Three qubits on a chain with XY exchange, and two modes with transverse and longitudinal coupling

With Pauli matrices X, Y, Z and untruncated oscillators a and b, in units of a's quantum,
H = 0.5(Z₁ + Z₂ + Z₃) − 0.5(X₁X₂ + Y₁Y₂ + X₂X₃ + Y₂Y₃) + a†a + 2b†b + 0.6X₂(a + a†) + 0.6(Z₁ + Z₂ + Z₃)(b + b†).
Bound the ground energy E from below, by sums of squares and by constraints on the ground state's moments.

Bounds are rounded outwards (lower ones down, upper ones up). Gaps and percentages come from the printed numbers, unless stated otherwise.

H is real and commutes with Z₁Z₂Z₃(−1)^(a†a) and the relabelling (3 → 1, 1 → 3). A Ritz state with up to 12 quanta gives E ≤ −3.2386526, which is S ≈ 1.32 below the uncoupled level at −1.914. Dropping the squares A†A with A = 0.6X₂ + a and 2A†A with A = 0.3(Z₁ + Z₂ + Z₃) + b leaves −0.9 + 0.5(Z₁ + Z₂ + Z₃) − 0.5(X₁X₂ + Y₁Y₂ + X₂X₃ + Y₂Y₃) − 0.36(Z₁Z₂ + Z₁Z₃ + Z₂Z₃), so E ≥ −3.4800, a gap of 0.18 S.

Any other squares A†A may be dropped too, if what remains acts on the qubits alone. Letting A combine a, a†, b, b† and qubit operators of the same symmetry gives −3.2673, closing 88% of that gap. Further terms in A, the best pair first, with the runners-up in brackets:
iZ₁Y₂Z₃b and iZ₁Y₂Z₃b†: −3.2524, 94% closed (in their place, the pair with iZ₁Y₂Z₃a would reach about −3.2524 and that with iY₂b −3.2526).
Z₁Z₂Z₃a and Z₁Z₂Z₃a†: −3.2447, 97% closed (in their place, the pair with Z₂a would reach about −3.2453 and that with Z₁X₂Z₃b −3.2461).
Z₁X₂Z₃b and Z₁X₂Z₃b†: −3.2404, 99% closed (in their place, the pair with X₂b would reach about −3.2410 and that with iY₂b −3.2443).

Pruned and rounded, such a certificate is H = R + Σ Qᵢⱼvᵢ†vⱼ, with Q positive semidefinite and given by its lower triangle:
v = (X₁ + X₃, X₂, i(Y₁Z₂ + Z₂Y₃), iZ₁Y₂Z₃, a, a†),
Q = [0.037; −0.105, 0.666; 0.031, −0.143, 0.035; 0.115, −0.535, 0.128, 0.48; 0.046, 0.43, −0.044, −0.167, 0.937; −0.046, 0.17, −0.044, −0.167, 0, 0.063].
v = (Z₁ + Z₃, Z₂, b),
Q = [0.181; 0.18, 0.181; 0.6, 0.6, 2].
Expanding reproduces H's terms with oscillators, here up to adjoints and relabelling:
X₂a: 0.43 + 0.17 = 0.6
Z₁b: 0.6
Z₂b: 0.6
a†a: 0.937 + 0.063 = 1
b†b: 2
X₁a: 0.046 − 0.046 = 0
iY₁Z₂a: 0.044 − 0.044 = 0
iZ₁Y₂Z₃a: 0.167 − 0.167 = 0
What remains is R = −1.896 + 0.5(Z₁ + Z₂ + Z₃) − 0.29(X₁X₂ + X₂X₃) − 0.214(Y₁Y₂ + Y₂Y₃) − 0.298(Z₁Z₂ + Z₂Z₃) − 0.074X₁X₃ − 0.07Y₁Y₃ − 0.362Z₁Z₃ − 0.256(X₁X₂Z₃ + Z₁X₂X₃) − 0.23(Y₁Y₂Z₃ + Z₁Y₂Y₃) − 1.07Z₁Z₂Z₃, whose lowest eigenvalue gives E ≥ −3.287. This short version closes 80% of the first gap.

Allowing every A that is linear in the oscillators is the same as minimizing ⟨H⟩ over moments of degree 2 with all ⟨A†A⟩ ≥ 0, and gives −3.23893. An eigenstate also has ⟨[H, O]⟩ = 0, which that optimum violates. Of the most violated cases, these four gain most, with shares from unrounded bounds:
[H, Y₁Y₃b] = −0.6i(X₁Y₃ + Y₁X₃) − 0.6Y₁Z₂Y₃ − i(X₁Y₃b + Y₁X₃b) − 2Y₁Y₃b − i(Y₁X₂Z₃b + Z₁X₂Y₃b) − 1.2i(X₁Y₃b² + X₁Y₃b†b + Y₁X₃b² + Y₁X₃b†b) has the mean 0.0039. Imposed alone, it closes 1.6% of what is left.
[H, Y₁Z₂Y₃b] = −0.6Y₁Y₃ − 0.6i(X₁Z₂Y₃ + Y₁Z₂X₃) − i(Y₁X₂b + X₂Y₃b) − i(X₁Z₂Y₃b + Y₁Z₂X₃b) − 2Y₁Z₂Y₃b − 1.2i(Y₁Y₂Y₃ab + Y₁Y₂Y₃a†b + X₁Z₂Y₃b² + X₁Z₂Y₃b†b + Y₁Z₂X₃b² + Y₁Z₂X₃b†b) has the mean −0.0038. Imposed alone, it closes 1.3% of what is left.
[H, X₁Z₂X₃b] = −0.6X₁X₃ + 0.6i(X₁Z₂Y₃ + Y₁Z₂X₃) + i(X₁Y₂b + Y₂X₃b) − 2X₁Z₂X₃b + i(X₁Z₂Y₃b + Y₁Z₂X₃b) − 1.2i(X₁Y₂X₃ab + X₁Y₂X₃a†b − X₁Z₂Y₃b² − X₁Z₂Y₃b†b − Y₁Z₂X₃b² − Y₁Z₂X₃b†b) has the mean 0.0034. Imposed alone, it closes 1.1% of what is left.
[H, X₁Z₂a] = −0.6iX₁Y₂ + iY₂a − X₁Z₂a + iY₁Z₂a − i(X₁X₂Y₃a − X₁Y₂X₃a) − 1.2i(X₁Y₂a² + X₁Y₂a†a − Y₁Z₂ab − Y₁Z₂b†a) has the mean −0.0025. Imposed alone, it closes under 1% of what is left.
A ground state has ⟨O†[H, O]⟩ ≥ 0 as well, since O cannot lower its energy. The cases that limit the fourth moments are
O = a²: ⟨1.2X₂a†²a + 2a†²a²⟩ ≤ 0.
O = ab: ⟨0.6(Z₁a†b†a + Z₂a†b†a + Z₃a†b†a + X₂a†b†b) + 3a†b†ab⟩ ≤ 0.
O = b²: ⟨1.2(Z₁b†²b + Z₂b†²b + Z₃b†²b) + 4b†²b²⟩ ≤ 0.

In the table O runs over the products whose commutator fits the degree, and ⟨Oᵢ†[H, Oⱼ]⟩ is a positive matrix. A row keeps the bound from a subset of its constraints if that came out higher.
constraints | moments | lower bound | gap/S | time
degree 2: squares | 161 | −3.23893 | 2.1e-4 | 60 ms
and [H, O] | 161 | −3.23881 | 1.2e-4 | 60 ms
and O†[H, O] | 161 | −3.23881* | 1.2e-4 | 0.2 s
degree 4: squares alone | 723 | −3.23893 | 2.1e-4 | 1 s
and O†[H, O] for O = a², ab, b² | 723 | −3.2386601 | 5.7e-6 | 2 s
and [H, O] | 723 | −3.2386562 | 2.7e-6 | 2 s
and O†[H, O] | 723 | −3.2386562* | 2.7e-6 | 20 s
*Proved, but the solver was too inaccurate to tell whether these constraints give more.
Squares of degree 4 alone gain nothing, as their quartic terms cannot cancel. The solver's residuals are bounded with the ground state's ‖aᵏψ‖ ≤ 0.6ᵏ and ‖bᵏψ‖ ≤ 0.9ᵏ, which follow from taking those powers for O. Maximizing ⟨H⟩ under the last row's constraints gives E ≤ −3.23784 with no trial state.

With ⟨H⟩ held below the Ritz bound, the sixth row encloses these moments of the equal mixture of ground states:
moment | first row's optimum (uncertified) | proved
⟨Z₁⟩ | −0.993 | [−0.9929, −0.9928]
⟨Z₂⟩ | −0.919 | [−0.9194, −0.9193]
⟨X₁X₂⟩ | 0.039 | [0.0392, 0.0393]
⟨Y₁Y₂⟩ | 0.008 | [0.0070, 0.0072]
⟨X₂a⟩ | −0.218 | [−0.2175, −0.2173]
⟨Z₁b⟩ | −0.868 | [−0.8682, −0.8680]
⟨Z₂b⟩ | −0.821 | [−0.8208, −0.8207]
⟨a²⟩ | 0.131 | [0.1304, 0.1305]
⟨a†a⟩ | 0.063 | [0.0629, 0.0630]